Quantum Max Cut on a graph with 7 vertices and 16 edges

On 7 qubits, hᵢⱼ = (1 − SWAPᵢⱼ)/2 projects on a singlet. Bound the top eigenvalue λ of Σ hᵢⱼ over the 16 edges 1–2, 1–3, 1–5, 1–6, 2–3, 2–6, 2–7, 3–4, 3–6, 3–7, 4–5, 4–6, 4–7, 5–6, 5–7, 6–7.

Bounds are rounded outwards (lower ones down, upper ones up). Percentages come from the printed bounds, and the share of λ that the matching achieves is rounded down.

Any state's score bounds λ from below. A maximum cut, {1,4,6,7} | {2,3,5}, misses 1–6, 2–3, 4–6, 4–7, 6–7, and scores 11/2 as a product state. Singlets on the matching 1–6, 2–7, 3–4 leave 1/4 on the other edges, and score 3 + 13/4 = 6.25.

From above, a star of d edges has Σh ≤ (d+1)/2, so the positive parts of 2⟨h⟩ − 1 form a fractional matching. Its dual, yᵢ + yⱼ ≥ 1 with y = 1/2 on every vertex, gives λ ≤ (16 + 3.5)/2 = 9.75.

Squares of Hermitian operators are nonnegative, and expand by h² = h and {hᵢⱼ, hᵢₖ} = (hᵢⱼ + hᵢₖ − hⱼₖ)/2. Images are under (1 5)(2 4)(3 7).
  (9 − 4(h₁₂ + h₁₃ + h₁₅ + h₁₆))² = 81 − 32(h₁₂ + h₁₃ + h₁₅ + h₁₆) − 8(h₂₃ + h₂₅ + h₂₆ + h₃₅ + h₃₆ + h₅₆), weight 4, 2 images
  (2 − (h₁₂ + h₂₃ + h₂₆ + h₂₇))² = 4 − 1.5(h₁₂ + h₂₃ + h₂₆ + h₂₇) − 0.5(h₁₃ + h₁₆ + h₁₇ + h₃₆ + h₃₇ + h₆₇), weight 60, 2 images
  (7 − 3(h₁₃ + h₂₃ + h₃₄ + h₃₇) − 2h₃₆)² = 49 − 16.5(h₁₃ + h₂₃ + h₃₄ + h₃₇) − 12h₃₆ − 4.5(h₁₂ + h₁₄ + h₁₇ + h₂₄ + h₂₇ + h₄₇) − 3(h₁₆ + h₂₆ + h₄₆ + h₆₇), weight 6, 2 images
  (6 − 2(h₁₆ + h₃₆ + h₅₆ + h₆₇) − 3(h₂₆ + h₄₆))² ≤ 36 − 8(h₁₆ + h₃₆ + h₅₆ + h₆₇) − 10.5(h₂₆ + h₄₆) − 3(h₁₂ + h₂₃ + h₂₇ + h₃₄ + h₄₅ + h₄₇) − 2(h₁₃ + h₁₅ + h₃₇ + h₅₇) (non-edges dropped), weight 8
  (3 − 2(h₂₆ + h₂₇ + h₆₇))² = 9 − 6(h₂₆ + h₂₇ + h₆₇), weight 5, 2 images
The weighted sum is ≥ 0, with constant 2×4×81 + 2×60×4 + 2×6×49 + 8×36 + 2×5×9 = 2094. Dropping non-edges, each coefficient of −h should reach 272:
  1–2, 4–5: 4×32 + 60×1.5 + 6×4.5 + 8×3 = 269, short by 3 each
  1–3, 5–7: 4×32 + 60×0.5 + 6×16.5 + 8×2 = 273
  1–5: 2×4×32 + 8×2 = 272
  1–6, 5–6: 4×32 + 4×8 + 60×0.5 + 6×3 + 8×8 = 272
  2–3, 4–7: 4×8 + 60×1.5 + 6×16.5 + 6×4.5 + 8×3 = 272
  2–6, 4–6: 4×8 + 60×1.5 + 2×6×3 + 8×10.5 + 5×6 = 272
  2–7, 3–4: 60×1.5 + 6×4.5 + 6×16.5 + 8×3 + 5×6 = 270, short by 2 each
  3–6, 6–7: 4×8 + 2×60×0.5 + 6×12 + 6×3 + 8×8 + 5×6 = 276
  3–7: 2×60×0.5 + 2×6×16.5 + 8×2 = 274
Since h ≤ 1, λ ≤ (2094 + 10)/272 < 7.7353.

Diagonalization certifies 7.21363 ≤ λ ≤ 7.21364. Measured from the lower end, the stars are 35% off and these squares 7.2%. At level k of a hierarchy, a semidefinite program finds the best sum of squares of degree-k polynomials in Paulis or swaps:
  Pauli level 1 (12 moments): λ ≤ 9.2266, 28% off
  swap level 1 (69 moments): λ ≤ 7.4174, 2.8% off
  Pauli level 2 (69 moments): λ ≤ 7.3862, 2.4% off
  swap level 2 (125 moments, 0.8 s): λ ≤ 7.21364, <0.001% off

Uncertified ⟨h⟩ at swap level 1 (in brackets, the top eigenstate), for one edge of each symmetry class: 0.39 (0.35) on 1–2, 0.66 (0.71) on 1–3, 0.72 (0.63) on 1–5, 0.32 (0.36) on 1–6, 0.28 (0.16) on 2–3, 0.64 (0.66) on 2–6, 0.63 (0.48) on 2–7, 0.18 (0.23) on 3–6, 0.48 (0.68) on 3–7. The relaxation puts 7.814 on the 21 pairs within {1…7}, where a total spin ≥ 1/2 allows (7 − 1)(7 + 3)/8 = 7.5. That constraint alone gives 7.2265, closing 94% of the gap.

Total spin 7/2 scores 0. For each lower total spin S, the top eigenvalue, and its bound from swap level 1 with ⟨hS²⟩ = S(S+1)⟨h⟩ imposed:
  S = 5/2, irrep [6,1], dimension 7 − 1 = 6: 3.5; bound 3.501
  S = 3/2, irrep [5,2], dimension 21 − 7 = 14: x/2 ≈ 5.866, where x² − 20x + 97 = 0; bound 5.867
  S = 1/2, irrep [4,3], dimension 35 − 21 = 14: 7.214; bound 7.219
Only S = 1/2 has a bound reaching λ.

By the printed squares alone, the matching achieves 6.25/7.7353 ≥ 80.7% of λ.